Closing an energy window from both sides: the valence electrons of MgAs⁺ at 4.65 Å

MgAs⁺, with its nuclei 4.65 Å apart along z. We keep 6 electrons in 8 localized RHF/def2-TZVP orbitals, and freeze the other 38. Filled in the mean field: 1 = s(As), 2 = px(As), 3 = σ(Mg–As). Empty: 4 = σ*(Mg–As), 5 = py(As), 6 = pz(Mg), 7 = py(Mg), 8 = px(Mg).

H = Σ h_pq E_pq + ½ Σ (pq|rs)(E_pq E_rs − δ_qr E_ps), where E_pq = a_p†a_q + b_p†b_q, and a and b annihilate up and down electrons. Our bounds are for this finite model, defined by these rounded integrals, with h_pq = h_qp, (pq|rs) = (qp|rs) = (rs|pq) and all others zero. Repulsion integrals under 2 were replaced by their mean field. All energies are in millihartree.
h11 = −2460, h22 = −1963, h33 = −1324, h44 = −1772, h55 = −1939, h66 = −949, h77 = −925, h88 = −925, h13 = −28, h14 = 32, h16 = 30, h28 = 18, h34 = 336, h36 = −101, h46 = −27, h57 = −7
(11|11) = 460, (11|22) = 407, (11|33) = 179, (11|44) = 341, (11|55) = 398, (11|66) = 113, (11|77) = 108, (11|88) = 108, (22|22) = 398, (22|33) = 168, (22|44) = 301, (22|55) = 349, (22|66) = 111, (22|77) = 107, (22|88) = 108, (33|33) = 239, (33|44) = 200, (33|55) = 167, (33|66) = 227, (33|77) = 224, (33|88) = 224, (44|44) = 298, (44|55) = 296, (44|66) = 148, (44|77) = 146, (44|88) = 146, (55|55) = 386, (55|66) = 111, (55|77) = 107, (55|88) = 107, (66|66) = 264, (66|77) = 229, (66|88) = 229, (77|77) = 256, (77|88) = 227, (88|88) = 256
(12|12) = 89, (13|13) = 17, (14|14) = 68, (15|15) = 84, (23|23) = 5, (24|24) = 18, (25|25) = 23, (34|34) = 71, (35|35) = 5, (36|36) = 46, (37|37) = 41, (38|38) = 41, (45|45) = 17, (46|46) = 10, (47|47) = 13, (48|48) = 13, (67|67) = 16, (68|68) = 16, (78|78) = 15
(11|14) = 2, (11|16) = −11, (11|28) = −7, (11|34) = −111, (11|36) = 22, (11|46) = 13, (22|16) = −9, (22|28) = −7, (22|34) = −93, (22|36) = 22, (22|46) = 11, (33|13) = 8, (33|14) = −17, (33|34) = 29, (33|36) = 14, (33|46) = 7, (44|13) = 3, (44|14) = −4, (44|16) = −6, (44|28) = −4, (44|34) = −67, (44|36) = 22, (44|46) = 12, (55|16) = −8, (55|28) = −5, (55|34) = −90, (55|36) = 21, (55|46) = 11, (66|13) = 6, (66|14) = −15, (66|16) = 2, (66|28) = 2, (66|34) = 56, (66|36) = −17, (66|46) = −7, (77|13) = 4, (77|14) = −13, (77|16) = 2, (77|28) = 2, (77|34) = 60, (77|36) = −5, (88|13) = 4, (88|14) = −13, (88|16) = 2, (88|28) = 2, (88|34) = 60, (88|36) = −5
(12|18) = −3, (12|26) = −2, (12|38) = 4, (13|14) = −33, (13|36) = 4, (14|16) = 2, (14|34) = −3, (14|36) = −5, (14|46) = −2, (15|37) = 4, (15|56) = −2, (16|34) = 4, (23|24) = −9, (28|34) = 3, (34|36) = −7, (34|46) = −2, (35|45) = −9, (36|46) = 20, (37|47) = 23, (37|67) = −5, (38|48) = 23, (38|68) = −5, (47|67) = −3, (48|68) = −3

We want a narrow window on the energy E of the lowest singlet. Is the lower bound or the trial state more at fault? The variational 2-RDM (two-electron reduced density matrix) lower bound, or bootstrap, is a semidefinite program. Its unknowns are the one- and two-body moments (expectation values), and it minimizes ⟨H⟩ under conditions that the true state meets. The moments that it finds, the minimizer, need not be those of any state. They can be taken real, and averaged over spin rotations and the changes of orbitals' signs that leave H unchanged. We start with the sum rules ⟨N⟩ = 6, ⟨E_pq N⟩ = 6⟨E_pq⟩ and ⟨S²⟩ = 0, and with ⟨O†O⟩ ≥ 0 for every O that removes two electrons (the P condition), adds two (Q) or moves one (G). At each step we try further conditions, going on to larger ones, up to a limit, if none gains much. We shortlist them by their results, and from that list keep the cheapest that gains at least two thirds as much as the best. We then try some larger trial states, and take the smallest that would gain more than that condition did. As if full CI were out of reach, we allow at most 999 coefficients.

For orbital 1, say, α1 = a1†a1, β1 = b1†b1, α1′ = 1 − α1, n1 = E11, m1 = 2 − n1, q1 = n1 − 1, S1 is its spin, and z1 and s1 project on zero and single occupation. A configuration lists the number of electrons in each orbital. The upper bound comes from a cheap configuration-interaction (CI) trial state, here CI in the configurations 20220000, 22200000, 20202000, 02220000, 00222000, 20210100 and 20020200, at −7628.279. Its main configurations, with their weights rounded down, are 22200000 57.0%, 20202000 42.2%, 02220000 0.28%, 00222000 0.25%, 20220000 0.07%. We start from the minimizer's likeliest configuration, and add others, now and later, in order of their gains in perturbation theory. Numbers are computed in floating point unless they are called proved. Proved bounds are rounded outwards. Unproved energies and gains can be off by 1 in their last digit, as we round them so that they add up. Working uses the printed numbers, an expectation value given without working uses the unrounded moments, and a 0 may be a small number rounded.

Step 1. P, Q and G give −7689.550, which leaves a gap of 61.271. We show a few of the moments, rounded, in units of 10⁻⁴. We mostly pick ones that differ a lot from the trial state's, or that a test below depends on.
moment | meaning | trial state | minimizer
m3 | holes in σ(Mg–As) | 0 | 5825
q4 | excess electrons in σ*(Mg–As) | −9877 | −323
z1 | s(As) empty | 54 | 69
S1·S2 | spin correlation of s(As) and px(As) | 0 | 18
S1·S3 | spin correlation of s(As) and σ(Mg–As) | 0 | −21
E43 | an electron from σ(Mg–As) to σ*(Mg–As) | 0 | −1763
E43² | a pair from σ(Mg–As) to σ*(Mg–As) | 0 | −2952
Against the trial state, the minimizer changes the terms of H that move no electrons by +58.63. Among the others, it saves most on moving an electron from σ(Mg–As) to σ*(Mg–As) (−68.75), then a pair from σ(Mg–As) to σ*(Mg–As) (−20.96).

Erdahl's T1 condition is ⟨O†O + OO†⟩ ≥ 0 for any sum O of products of three annihilators. The three-body terms cancel. T2 is like T1, but for products of a creator followed by two annihilators. The negative eigenvalues of the whole T1 matrix, over spin orbitals, add up to −6892 in those units, with most weight on products of the orbitals 245 (21%), 234 (11%), 235 (7%) and 346 (6%). Those of T2 add up to −31296, led by 2†34 (6%), 4†34 (5%), 2†24 (4%) and 2†23 (4%).

To find the numbered tests, we scan thousands of simple inequalities at the minimizer, and pick a few that it breaks, favouring short ones with a large estimated gain.

(1) W = S1·S6 − 2 S1·S2 vanishes unless s(As) has an unpaired electron. If only orbital 6 has one too, W ≥ −¾, and if only 2 has, W ≥ −½. If both have, W is −¼ in the quartet and ¼ ± ½√7 in the doublets. So, rounding down, W ≥ −(9/8) s1.
⟨(9/8) s1 + S1·S6 − 2 S1·S2⟩ = (9/8)(13) + (−19) − 2(18) ≈ −40, which is impossible. The trial state gives 0.

(2) The spin of s(As) can't pair fully with σ(Mg–As) and pz(Mg) at once. They have spin j ≤ 1, and its product with a spin ½ is at least −(j + 1)/2. So S1·(S3 + S6) ≥ −s1.
⟨s1 + S1·S3 + S1·S6⟩ = 13 + (−21) + (−19) = −27, which is impossible. The trial state gives 0.

Braces limit O to some orbitals. Doublet or quartet limits O to that spin. We can ask that a few orbitals have a positive reduced density matrix, with only the electron numbers and spins that the other orbitals can complete. Its higher moments are new unknowns, shared with any other condition on those orbitals. Three-positivity is ⟨O†O⟩ ≥ 0 for every O with terms of degree one and three, with the three-body moments as new unknowns.
A condition's cost is its number of Lagrange multipliers: one for an equation or inequality, and r(r + 1)/2 for each spin block with r rows, which makes 6304 for P, Q and G. Its least eigenvalue is that of its matrix at the current minimizer, in the moments' units, with a row for each distinct product of operators. Its gain is the rise in the bound when we add it and solve again. A density matrix has a row for each allowed state. Higher moments are chosen to make the least eigenvalue as large as possible, even where kept conditions share them.
To search for good orbitals for a type of condition, we estimate the gains of many choices, solve with up to three of the most promising, and list the best. Other candidates may just take the orbitals of a numbered test. In all we solve with 10 conditions, and list 6.
condition | cost | least eigenvalue | gain
density matrix of {3,4,6} | 105 | −24 | 2.044
(2) for every choice of orbitals | 168 | – | 0.104
(1) for every choice of orbitals | 336 | – | 0.157
quartet T1 on {1,2,3,4,5,6,8} | 630 | −48 | 0.041
T1 on {3,4,6,7,8} | 875 | −305 | 2.991
three-positivity on {3,4,6} | 1094 | −168 | 2.013
We keep the density matrix of {3,4,6}, and the gap falls to 59.227.

We can also lower the upper bound. The trial state has 7 coefficients, one for each spin-adapted configuration, and we try some with more.
trial state | coefficients | fall in energy
the same CI with 22020000 and 20022000 added | 9 | 20.661
the same CI with 22020000, 20022000, 22000200, 22000020, 22000002, 20002200, 20002020 and 20002002 added | 15 | 31.380
multireference CISD (up to two electrons moved from 22200000 or 20202000) | 228 | 46.039
multireference CISD (up to two electrons moved from 22200000, 20202000 or 02220000) | 317 | 46.173
We move to the same CI with 22020000 and 20022000 added, at −7648.940, and the gap falls to 38.566.

Step 2.
moment | meaning | trial state | minimizer
m3 | holes in σ(Mg–As) | 1625 | 5748
q4 | excess electrons in σ*(Mg–As) | −8288 | −1207
z1 | s(As) empty | 41 | 68
S2·S4 | spin correlation of px(As) and σ*(Mg–As) | 0 | 352
E43 | an electron from σ(Mg–As) to σ*(Mg–As) | 0 | −1436

The negative eigenvalues of T1 add up to −5442, led by 245 (17%), 234 (10%), 344 (9%) and 338 (6%). Those of T2 add up to −23888, led by 2†34 (7%), 4†25 (6%), 2†24 (6%) and 2†23 (6%).

(3) The spin of σ*(Mg–As) can couple to px(As) only while that holds one electron, and S2·S4 is −¾ in a singlet and ¼ in a triplet. So S2·S4 ≤ ¼ s2.
⟨¼ s2 − S2·S4⟩ = ¼(670) − 352 = −184.5, which is impossible. The trial state gives 0.

(4) The spin of s(As) can't pair fully with σ(Mg–As), pz(Mg), py(Mg) and px(Mg) at once. They have spin j ≤ 2. So S1·(S3 + S6 + S7 + S8) ≥ −(3/2) s1.
⟨(3/2) s1 + S1·S3 + S1·S6 + S1·S7 + S1·S8⟩ = (3/2)(14) + (−22) + (−6) + (−7) + (−8) = −22, which is impossible. The trial state gives 0.

We solve with 10 conditions, and list 7.
condition | cost | least eigenvalue | gain
(4) alone | 1 | – | 0.058
(3) alone | 1 | – | 0.018
(3) for every choice of orbitals | 56 | – | 0.117
T1 on {3,4,6,7,8} | 875 | −239 | 1.879
density matrix of {1,3,4,6} | 902 | −2.1 | 1.591
quartet T2 on {1,2,3,4,6} | 1275 | −449 | 0.623
quartet T1 | 1596 | −40 | 0.033
We keep T1 on {3,4,6,7,8}, and the gap falls to 36.687.

trial state | coefficients | fall in energy
the same CI with 20112000 and 22110000 added | 11 | 16.485
CISDT (up to three electrons moved from 22200000) | 466 | 25.657
CI with at most two singly occupied orbitals | 476 | 25.105
CISDTQ (up to four electrons moved from 22200000) | 901 | 26.600
We move to the same CI with 20112000 and 22110000 added, at −7665.425, and the gap falls to 20.202.

Step 3.
moment | meaning | trial state | minimizer
n5 | electrons in py(As) | 10033 | 7049
q4 | excess electrons in σ*(Mg–As) | −4606 | −1087
z1 | s(As) empty | 9 | 70
S2·S3 | spin correlation of px(As) and σ(Mg–As) | 0 | −749
E43 | an electron from σ(Mg–As) to σ*(Mg–As) | −2071 | −1956
Against the trial state, the minimizer changes the terms of H that move no electrons by +3.58. Among the others, it saves most on moving an electron from σ(Mg–As) to σ*(Mg–As) (−16.04), then an electron from σ*(Mg–As) to pz(Mg) (−10.27), then a pair from px(As) to σ*(Mg–As) (−9.72).

The negative eigenvalues of T1 add up to −4598, led by 245 (20%), 234 (14%), 344 (11%) and 255 (9%). Those of T2 add up to −25338, led by 4†25 (7%), 2†34 (6%), 5†34 (6%) and 2†24 (5%).

(5) X = β2 + α3′ − α2 takes integer values, so X(X − 1) ≥ 0.
⟨½X(X − 1)⟩ = ⟨α2 − α2β2 − α2α3′ + β2α3′⟩ = 4107 − 3757 − 1012 + 512 = −150, which is impossible. The trial state gives 0.

(6) The spin of px(As) can couple to s(As) only while that holds one electron. So S1·S2 ≤ ¼ s1.
⟨¼ s1 − S1·S2⟩ = ¼(15) − 20 = −16.25, which is impossible. The trial state gives 0.

Three sets in braces give the orbitals for each of O's three factors.
We solve with 11 conditions, and list 8.
condition | cost | least eigenvalue | gain
(6) alone | 1 | – | 0.083
(5) alone | 1 | – | 0.018
(5) for every choice of orbitals | 56 | – | 0.058
density matrix of {1,2,3} | 105 | −9.4 | 0.162
quartet T2 on {1,2}†{1,2,3,4,6}{2,3,4,6,8} | 465 | −257 | 0.599
density matrix of {1,3,4,6} | 902 | −2.2 | 1.630
quartet T1 | 1596 | −25 | 0.007
T2 on {1,2,3,4}†{2,5}{1,2,3,4} | 2236 | −410 | 0.278
We keep the density matrix of {1,3,4,6}, and the gap falls to 18.572.

trial state | coefficients | fall in energy
the same CI with 22010100, 20012100, 22000200, 20002200, 10122000, 12120000, 22000020 and 22000002 added | 19 | 7.620
multireference CISD (up to two electrons moved from 22200000 or 20202000) | 228 | 8.893
CISDT (up to three electrons moved from 22200000) | 466 | 9.172
CISDTQ (up to four electrons moved from 22200000) | 901 | 10.115
We move to the same CI with 22010100, 20012100, 22000200, 20002200, 10122000, 12120000, 22000020 and 22000002 added, at −7673.045, and the gap falls to 10.952.

Step 4.
moment | meaning | trial state | minimizer
q4 | excess electrons in σ*(Mg–As) | −4655 | −1267
m3n7 | holes in σ(Mg–As) times electrons in py(Mg) | 28 | 790
S2·S3 | spin correlation of px(As) and σ(Mg–As) | 0 | −694
S4·S5 | spin correlation of σ*(Mg–As) and py(As) | 0 | −1281
E43 | an electron from σ(Mg–As) to σ*(Mg–As) | −1900 | −1819

The negative eigenvalues of T1 add up to −4382, led by 245 (27%), 344 (15%), 234 (12%) and 255 (10%). Those of T2 add up to −24096, led by 4†25 (9%), 2†23 (7%), 2†24 (7%) and 5†34 (6%).

(7) X = β2 + α3′ − α2 − α7 takes integer values, so X(X − 1) ≥ 0.
⟨½X(X − 1)⟩ = ⟨α2 + α7 − α2β2 − α2α3′ + β2α3′ + α2α7 − β2α7 − α3′α7⟩ = 4169 + 248 − 3908 − 1145 + 682 + 15 − 46 − 199 = −184, which is impossible. The trial state gives 0.

T2′ extends T2 by letting each of its two squares add its own single annihilators, on any of the same orbitals, to O.
We solve with 22 conditions, and list 9. From a long list like this one we also drop some at random, but never the best of all.
condition | cost | least eigenvalue | gain
(7) alone | 1 | – | 0.019
quartet T2 on {1,2}†{1,2,3,4,6}{2,3,4,6,8} | 465 | −369 | 0.124
quartet T1 on {1,2,3,4,5,6,8} | 630 | −5.4 | 0.001
density matrix of {2,3,4,5} | 902 | −23 | 3.979
T2′ on {2,3,4,5} | 2928 | −1087 | 0.325
T2 on {2,3,4,5,8}†{2,3,4,5}{2,3,4,5} | 3705 | −946 | 0.284
three-positivity on {2,3,4,5} | 5732 | −584 | 0.825
T1 on {1,2,3,4,5,6,8} | 6958 | −705 | 0.239
all of T1 | 15792 | −710 | 0.454
We keep the density matrix of {2,3,4,5}, and the gap falls to 6.973.

trial state | coefficients | fall in energy
the same CI with 20002020 and 20002002 added | 21 | 0.464
CISD (up to two electrons moved from 22200000) | 136 | −5.428
CISDT (up to three electrons moved from 22200000) | 466 | 1.552
CISDTQ (up to four electrons moved from 22200000) | 901 | 2.495
The condition gained more, so the trial state stays.

Step 5.
moment | meaning | trial state | minimizer
q2 | excess electrons in px(As) | 304 | −4727
z1 | s(As) empty | 11 | 116
S1·S5 | spin correlation of s(As) and py(As) | 0 | 26
S3·S5 | spin correlation of σ(Mg–As) and py(As) | 0 | −2608
E43 | an electron from σ(Mg–As) to σ*(Mg–As) | −1900 | −2955
Against the trial state, the minimizer changes the terms of H that move no electrons by −11.40. Among the others, it saves most on moving an electron from σ(Mg–As) to σ*(Mg–As) (−13.35), then a pair from s(As) to px(As) (−11.78), then an electron from σ*(Mg–As) to pz(Mg) (−8.40).

The negative eigenvalues of T1 add up to −640, led by 245 (9%), 155 (9%), 127 (9%) and 158 (9%). Those of T2 add up to −4475, led by 1†15 (4%), 1†13 (3%), 7†57 (3%) and 2†28 (3%).

(8) W = S1·S7 − 2 S1·S5 vanishes unless s(As) has an unpaired electron. If only orbital 7 has one too, W ≥ −¾, and if only 5 has, W ≥ −½. If both have, W is −¼ in the quartet and ¼ ± ½√7 in the doublets. So, rounding down, W ≥ −(9/8) s1.
⟨(9/8) s1 + S1·S7 − 2 S1·S5⟩ = (9/8)(22) + (−21) − 2(26) ≈ −48, which is impossible. The trial state gives 23.8. Mixing in 48/71.8 ≈ 67% of the trial state would repair it, so alone it can close at most that much of the gap.

We solve with 9 conditions, and list 7.
condition | cost | least eigenvalue | gain
(8) alone | 1 | – | 0.058
(8) for every choice of orbitals | 336 | – | 0.089
quartet T2 on {1}†{1,3,4,5,6,7,8}{2,3,4,5,6,7,8} | 406 | −22 | 0.331
quartet T1 | 1596 | −3.3 | 0.001
three-positivity on {2,3,4,5} | 5732 | 12 | 0.000
T1 on {1,2,3,4,5,6,8} | 6958 | −57 | 0.102
T2 on {1,2,3,5,7,8}†{1,2,5}{3,4,5,7,8} | 18795 | −60 | 0.444
The last addition has cut the gain of three-positivity on {2,3,4,5} from 0.825 to 0.000. We keep quartet T2 on {1}†{1,3,4,5,6,7,8}{2,3,4,5,6,7,8}, and the gap falls to 6.642.

trial state | coefficients | fall in energy
the same CI with 20002020, 20002002, 12110100, 10112100, 22100100, 20201010, 20021010 and 21110001 added | 30 | 0.962
CI with no singly occupied orbital (DOCI) | 56 | −13.179
multireference CISD (up to two electrons moved from 22200000, 20202000 or 20022000) | 317 | 1.452
CISDTQ (up to four electrons moved from 22200000) | 901 | 2.495
We move to the same CI with 20002020, 20002002, 12110100, 10112100, 22100100, 20201010, 20021010 and 21110001 added, at −7674.007, and the gap falls to 5.680.

We stop here, as the conditions' gains have become small next to their total so far.

These five additions cost 3190. Leaving out each addition in turn would lose 0.000, 0.271, 1.639, 4.075 and 0.331. So the density matrix of {3,4,6} could now be dropped. For comparison, with the last trial state, P, Q and G would leave 11.642 with all of T1 at a cost of 15792, or 11.101 with all of T2′ at a cost of 164856.

For the conditions that we kept, the Lagrange multipliers write H as a constant plus terms with nonnegative expectation values (a sum-of-squares certificate, too long to print). Rounding them and the trial state, checking in exact arithmetic and rounding the result outwards proves −7679.688 ≤ E ≤ −7674.006.
Evaluating the certificate in the trial state shows where the remaining gap is, rounded so as to add up: 0.624 in P, 0.180 in Q, 3.038 in G, 0.121 in the density matrix of {3,4,6}, 0.293 in T1 on {3,4,6,7,8}, 0.746 in the density matrix of {1,3,4,6}, 0.413 in the density matrix of {2,3,4,5} and 0.265 in quartet T2 on {1}†{1,3,4,5,6,7,8}{2,3,4,5,6,7,8}. Full CI, which is affordable here, gives −7675.563, so 1.556 of the gap is the trial state's own error.